Proving the ground-state spin of a seven-site cluster with 11 bonds as a site energy varies

The seven sites have one orbital each, and the 11 bonds are 1–2–3–4–5, 1–4, 1–5, 1–6, 1–7, 2–6, 3–6 and 4–6. The Hamiltonian is H = −t Σ hᵢⱼ + U Σ nᵢ↑nᵢ↓ + V Σ (nᵢ − 1)(nⱼ − 1), where hᵢⱼ = Σσ (c†ᵢσ cⱼσ + h.c.) hops along a bond. Here t = 1, U = 8 and V = 3 on the bonds, so energies are in units of t.

Let H(λ) be this Hamiltonian with the energy of site 3 lowered by λ. E(S) is the finite model's lowest energy with six electrons and total spin S. Which spin is lowest at each point of 1.5 ≤ λ ≤ 4?

Lower bounds are rounded down, intervals where the spin is proved are rounded inwards, and those that contain a crossing outwards. Percentages come from the printed intervals.

Values on a grid prove nothing in between, but each E is a minimum of functions linear in λ, and so is concave. It therefore lies above the chord through any two lower bounds, between their points, and below the straight line ⟨H(λ)⟩ of any one trial state, whose slope is that state's occupation of the shifted sites, with a minus sign. The lower bounds below come from verified Cholesky factorizations (the numbers of multiplets are 490 for S = 0 and 588 for S = 1; 0.5 s in all), and the lines from the lowest state at each point, rounded upwards.

λ | E(0) ≥ | line above E(0) | E(1) ≥ | line above E(1) | other spins ≥
1.5 | −7.6393 | −6.1312 − 1.0053λ | −7.3265 | −5.7223 − 1.0694λ | −6.4358
2.8 | −9.0460 | −5.7578 − 1.1743λ | −9.0064 | −4.7431 − 1.5225λ | −7.7638
2.91 | −9.1765 | −5.6873 − 1.1989λ | −9.1754 | −4.6633 − 1.5505λ | −7.8799
3 | −9.2856 | −5.6058 − 1.2265λ | −9.3160 | −4.601 − 1.5716λ | −7.9754
4 | −10.8434 | −3.9461 − 1.7243λ | −10.9788 | −4.0319 − 1.7366λ | −9.0927

The lines above E(0) from λ = 1.5 and 2.8 meet at λ ≈ 2.2095, at a height of −8.3524. The nearest rival chord, under E(1), is at −8.2433 there and clears both ends too, so S = 0 on that whole interval. Between λ = 3 and 2.91, the chord under E(0) minus the line −4.601 − 1.5716λ above E(1) goes from 0.0302 to −0.002144, which gives S = 1 from 3 down to 2.916. The points were chosen one at a time, each near the middle of a long stretch that was still open. Using every interval's chords and the lines from its two ends, they decide this much:

point added | proved | share of the range left open
1.5 and 4 | S = 0 on (1.5, 2.18); S = 1 on (3.71, 4) | 61%
3 | S = 0 on (1.5, 2.69); S = 1 on (2.94, 4) | 10%
2.8 | S = 0 on (1.5, 2.905); S = 1 on (2.92, 4) | 0.60%
2.91 | S = 0 on (1.5, 2.9119); S = 1 on (2.9137, 4) | 0.072%

The singlet and the triplet cross somewhere in 2.9119 ≤ λ ≤ 2.9137. At λ = 2.91 their lines' slopes are −1.1989 and −1.5505, so raising λ favours the triplet.